Two-electron density-matrix bounds for the nitrosonium ion (NO⁺), (10e, 8o)

The bond length is set to 1.06 Å. H is the Coulomb Hamiltonian of 10 electrons in the 8 natural orbitals of a ¹A₁ CASSCF/def2-SVP solution, with 2 inner orbitals (2 a₁) kept full. This finite model is defined by its integrals in double precision, and its lower bounds say nothing about the continuum.

Orbitals (C2v labels; main atomic weights):
1 (a₁): mainly s (σ); O 2s 75%, N 2s 19%
2 (a₁): mixed σ; N 2s 62%, O 2p 16%
3 (a₁): σ; O 2p 50%, N 2p 44%
4 (b₁), 5 (b₂): π; O 2p 62%, N 2p 36%
6 (b₁), 7 (b₂): π*; N 2p 61%, O 2p 35%
8 (a₁): σ*; N 2p 34%, O 2p 24%, N 2s 18%

The determinant Φ with occupations |22222000⟩ lies at −128.7977 hartree. E is H's lowest singlet eigenvalue, in millihartree (mEh) from there, and −E will be called the correlation energy. How closely does each positivity condition bound E, and what does it forbid?

Energy bounds are rounded outwards (lower ones down, upper ones up). The gaps and percentages that follow come from the printed numbers, and are rounded down where marked ≥.

⟨H⟩ is linear in the one- and two-electron density matrices (the moments), so its minimum under conditions that every state obeys is a lower bound, here certified in interval arithmetic. The minimizing moments are called the optimum. With annihilators a, occupations n = a†a and their total N, ⟨B†B⟩ ≥ 0 for any linear combination B of monomials aa (D), a†a† (Q) or a†a (G). For aaa (T1) or a†aa (T2), the three-electron terms cancel in ⟨B†B + BB†⟩ ≥ 0. The moments are spin-invariant, and obey the sum rules ⟨X(N − 10)⟩ = ⟨XS_z⟩ = 0 for X = 1 or a†a. So the 10 electrons form 15 singlet and 30 triplet pairs, and the 6 holes 6 and 9. The 352 distinct moments fill blocks of these sizes.
operators | A₁ | A₂ | B₁ | B₂
D, Q, spin 0 | 16 | 4 | 8 | 8
D, Q, spin 1 | 8 | 4 | 8 | 8
G, spin 0 | 24 | 8 | 16 | 16
G, spin 1 | 24 | 8 | 16 | 16
T1, spin 1/2 | 52 | 32 | 42 | 42
T1, spin 3/2 | 12 | 16 | 14 | 14
T2, spin 1/2 | 160 | 96 | 128 | 128
T2, spin 3/2 | 64 | 48 | 56 | 56

H couples Φ by V = 326 mEh to a function with occupations |22211110⟩ that lies Δ = 1532 above it, so those two alone reach about Δ/2 − √(V² + Δ²/4) = −66. Full CI (328 ¹A₁ functions) gives a state Ψ with the leading weights |22222000⟩ 0.924, |22211110⟩ 0.020, |22202200⟩ 0.015, |22220020⟩ 0.015, |22112101⟩ 0.0063, |22121011⟩ 0.0063 and occupations 1.997, 1.988, 1.980, 1.939, 1.939, 0.069, 0.069, 0.022. Ψ proves E ≤ −179.298 and is numerically exact, so a lower bound's gap to that is its own slack. Among cheaper upper bounds, CISD (44 functions) gives −165.1, CISDT (127 functions) gives −168.1 and CISDTQ (251 functions) gives −178.78.

In the ladder, Pauli caps each spin orbital at one electron. An eigenvalue is the least value of a condition's mean square over B with coefficients of norm 1, and the last column has those below −10⁻⁵ of the next two conditions, at each optimum.
conditions | E ≥ | gap | gap over −E | seconds | eigenvalues
D | −8975 | 8795.702 | 4906% | 0.05 | Q −3.7, G −19
D+Pauli | −7079 | 6899.702 | 3848% | 0.04 | Q −1.0, G −6.3
DQ | −1016 | 836.702 | 467% | 0.06 | G −1.2, T1 −0.28
DG | −226.4 | 47.102 | 26% | 0.09 | Q −0.070, T1 −0.059
DQG | −191.08 | 11.782 | 6.6% | 0.1 | T1 −0.0050, T2 −0.0087
DQG+T1 | −187.62 | 8.322 | 4.6% | 0.2 | T2 −0.0029
DQG+T2 | −180.493 | 1.195 | 0.67% | 1.3 | –
DQG+T1+T2 | −180.493 | 1.195 | 0.67% | 1.5 | –

D alone lets orbital 1 [mainly s (σ)] hold 4.38 electrons, and Pauli closes 22% of the D gap.

The D+Pauli optimum violates Q, for example on orbital 2 [mixed σ]. For B = a†₂↑a†₂↓, B†B = (1−n₂↑)(1−n₂↓) = 1 − n₂↑ − n₂↓ + n₂↑n₂↓ has the mean 0.006 in Ψ, but −0.873 in that optimum. In all, Q closes 88% of the D+Pauli gap. Imposing this inequality alone gives E ≥ −7042, or 0.6% of the gain from Q.

The DQ optimum violates G, for example on orbitals 3 [σ], 5 [π], 7 [π*] and 8 [σ*]. Take B₁ = a†₇↑a₅↑, B₂ = a†₅↓a₇↓ and B₃ = a†₃↑a₈↑.
rounded mean of | Ψ | DQ
B₁†B₁ = n₅↑(1−n₇↑) = n₅↑ − n₅↑n₇↑ | 0.964 | 0.849
B₂†B₂ = (1−n₅↓)n₇↓ = n₇↓ − n₅↓n₇↓ | 0.029 | 0.142
B₃†B₃ = (1−n₃↑)n₈↑ = n₈↑ − n₃↑n₈↑ | 0.009 | 0.132
B₁†B₂ = a†₅↑a₇↑a†₅↓a₇↓ = a†₅↑a†₅↓a₇↓a₇↑ | −0.123 | −0.347
B₁†B₃ = a†₅↑a₇↑a†₃↑a₈↑ = −a†₃↑a†₅↑a₈↑a₇↑ | 0.036 | 0.331
B₂†B₃ = a†₇↓a₅↓a†₃↑a₈↑ = −a†₃↑a†₇↓a₈↑a₅↓ | −0.011 | 0.004
For B = B₁ + B₂ − B₃, the last column gives ⟨B†B⟩ = 0.849 + 0.142 + 0.132 − 2×0.347 − 2×0.331 − 2×0.004 = −0.241, against 0.706 in Ψ. In all, G closes 99% of the DQ gap. Imposing this 3×3 block alone gives E ≥ −982, or 4.1% of the gain from G. All of G on these 4 orbitals gives E ≥ −810, or 25% of that gain.

The DG optimum violates Q, for example on orbitals 2 [mixed σ], 4 [π] and 6 [π*]. Take B₁ = a†₆↑a†₆↓, B₂ = a†₄↑a†₄↓ and B₃ = a†₂↑a†₂↓.
rounded mean of | Ψ | DG
B₁†B₁ = (1−n₆↑)(1−n₆↓) = 1 − n₆↑ − n₆↓ + n₆↑n₆↓ | 0.952 | 0.943
B₂†B₂ = (1−n₄↑)(1−n₄↓) = 1 − n₄↑ − n₄↓ + n₄↑n₄↓ | 0.017 | 0.020
B₃†B₃ = (1−n₂↑)(1−n₂↓) = 1 − n₂↑ − n₂↓ + n₂↑n₂↓ | 0.006 | 0.011
B₁†B₂ = a₆↓a₆↑a†₄↑a†₄↓ = a†₄↑a†₄↓a₆↓a₆↑ | −0.123 | −0.154
B₁†B₃ = a₆↓a₆↑a†₂↑a†₂↓ = a†₂↑a†₂↓a₆↓a₆↑ | −0.052 | −0.118
B₂†B₃ = a₄↓a₄↑a†₂↑a†₂↓ = a†₂↑a†₂↓a₄↓a₄↑ | 0.007 | −0.002
For B = B₁ + 3B₂ + 3B₃, the last column gives ⟨B†B⟩ = 0.943 + 9×0.020 + 9×0.011 − 6×0.154 − 6×0.118 − 18×0.002 = −0.446, against 0.235 in Ψ. In all, Q closes 75% of the DG gap. Imposing this 3×3 block alone gives E ≥ −224.5, or 5.4% of the gain from Q. All of Q on these 3 orbitals gives E ≥ −224.2, or 6.2% of that gain.

The DQG optimum violates T1, for example on orbitals 3 [σ], 4 [π] and 8 [σ*]. For B = a₈↑a₄↑a₃↑ (braces are anticommutators), {B†, B} = n₃↑n₄↑n₈↑ + (1−n₃↑)(1−n₄↑)(1−n₈↑) = 1 − n₃↑ − n₄↑ − n₈↑ + n₃↑n₄↑ + n₃↑n₈↑ + n₄↑n₈↑ has the mean 0.0008 in Ψ, but −0.0004 in that optimum. In all, T1 closes 29% of the DQG gap. Imposing this inequality alone gains next to nothing. All of T1 on these 3 orbitals gains next to nothing.

The DQG optimum violates T2, for example on orbitals 2 [mixed σ], 4 [π] and 7 [π*]. Take B₁ = a†₄↑a₇↑a₂↑ and B₂ = a†₄↓a₇↓a₂↑.
rounded mean of | Ψ | DQG
{B₁†, B₁} = n₂↑(1−n₄↑)n₇↑ + (1−n₂↑)n₄↑(1−n₇↑) = n₄↑ − n₂↑n₄↑ + n₂↑n₇↑ − n₄↑n₇↑ | 0.0085 | 0.0044
{B₂†, B₂} = n₂↑(1−n₄↓)n₇↓ + (1−n₂↑)n₄↓(1−n₇↓) | 0.0085 | 0.0043
{B₁†, B₂} = −[n₂↑ + (1−n₂↑)]a†₄↓a†₇↑a₇↓a₄↑ = −a†₄↓a†₇↑a₇↓a₄↑ | −0.0030 | −0.0056
In the last column the cross term's size exceeds the Cauchy–Schwarz limit √(0.0044×0.0043) = 0.0043. For B = B₁ + B₂, ⟨B†B + BB†⟩ = 0.0044 + 0.0043 − 2×0.0056 = −0.0025, against 0.0110 in Ψ. In all, T2 closes 90% of the DQG gap. Imposing this 2×2 block alone gives E ≥ −191.06, or 0.2% of the gain from T2. All of T2 on these 3 orbitals gives E ≥ −190.86, or 2.1% of that gain.

The DQG+T1 optimum violates T2, for example on orbitals 2 [mixed σ] and 8 [σ*]. For B = a†₂↓a₈↓a₂↑, {B†, B} = n₂↑(1−n₂↓)n₈↓ + (1−n₂↑)n₂↓(1−n₈↓) = n₂↓ − n₂↑n₂↓ + n₂↑n₈↓ − n₂↓n₈↓ has the mean 0.0004 in Ψ, but −0.0005 in that optimum. In all, T2 closes 86% of the DQG+T1 gap. Imposing this inequality alone gives E ≥ −187.53, or 1.3% of the gain from T2. All of T2 on these 2 orbitals gives E ≥ −187.47, or 2.1% of that gain.

The optima's moments, here and above, are uncertified. In this selection, n with no arrow counts both spins, and S is an orbital's spin.
rounded mean of | Ψ | DQG+T1+T2 | DQG+T1 | DQG | DQ
n₁ | 1.997 | 1.997 | 1.995 | 1.994 | 1.991
n₂ | 1.988 | 1.987 | 1.984 | 1.983 | 1.962
n₃ | 1.980 | 1.980 | 1.978 | 1.977 | 1.732
n₄, n₅ | 1.939 | 1.937 | 1.933 | 1.931 | 1.716
n₆, n₇ | 0.069 | 0.070 | 0.077 | 0.080 | 0.301
n₈ | 0.022 | 0.022 | 0.023 | 0.024 | 0.280
a†₆↑a†₆↓a₄↓a₄↑ | −0.123 | −0.124 | −0.128 | −0.130 | −0.347
a†₆↑a†₆↓a₂↓a₂↑ | −0.052 | −0.052 | −0.058 | −0.061 | −0.087
a†₈↑a†₈↓a₃↓a₃↑ | −0.050 | −0.050 | −0.055 | −0.062 | −0.337
S₄·S₆ | −0.017 | −0.017 | −0.019 | −0.017 | −0.005
S₃·S₈ | −0.010 | −0.009 | −0.010 | −0.009 | −0.001

So −180.493 ≤ E ≤ −179.298. CISD provably holds at least 165.1/191.08 ≥ 86.4% of the correlation energy by DQG, and 165.1/180.493 ≥ 91.4% by DQG+T1+T2.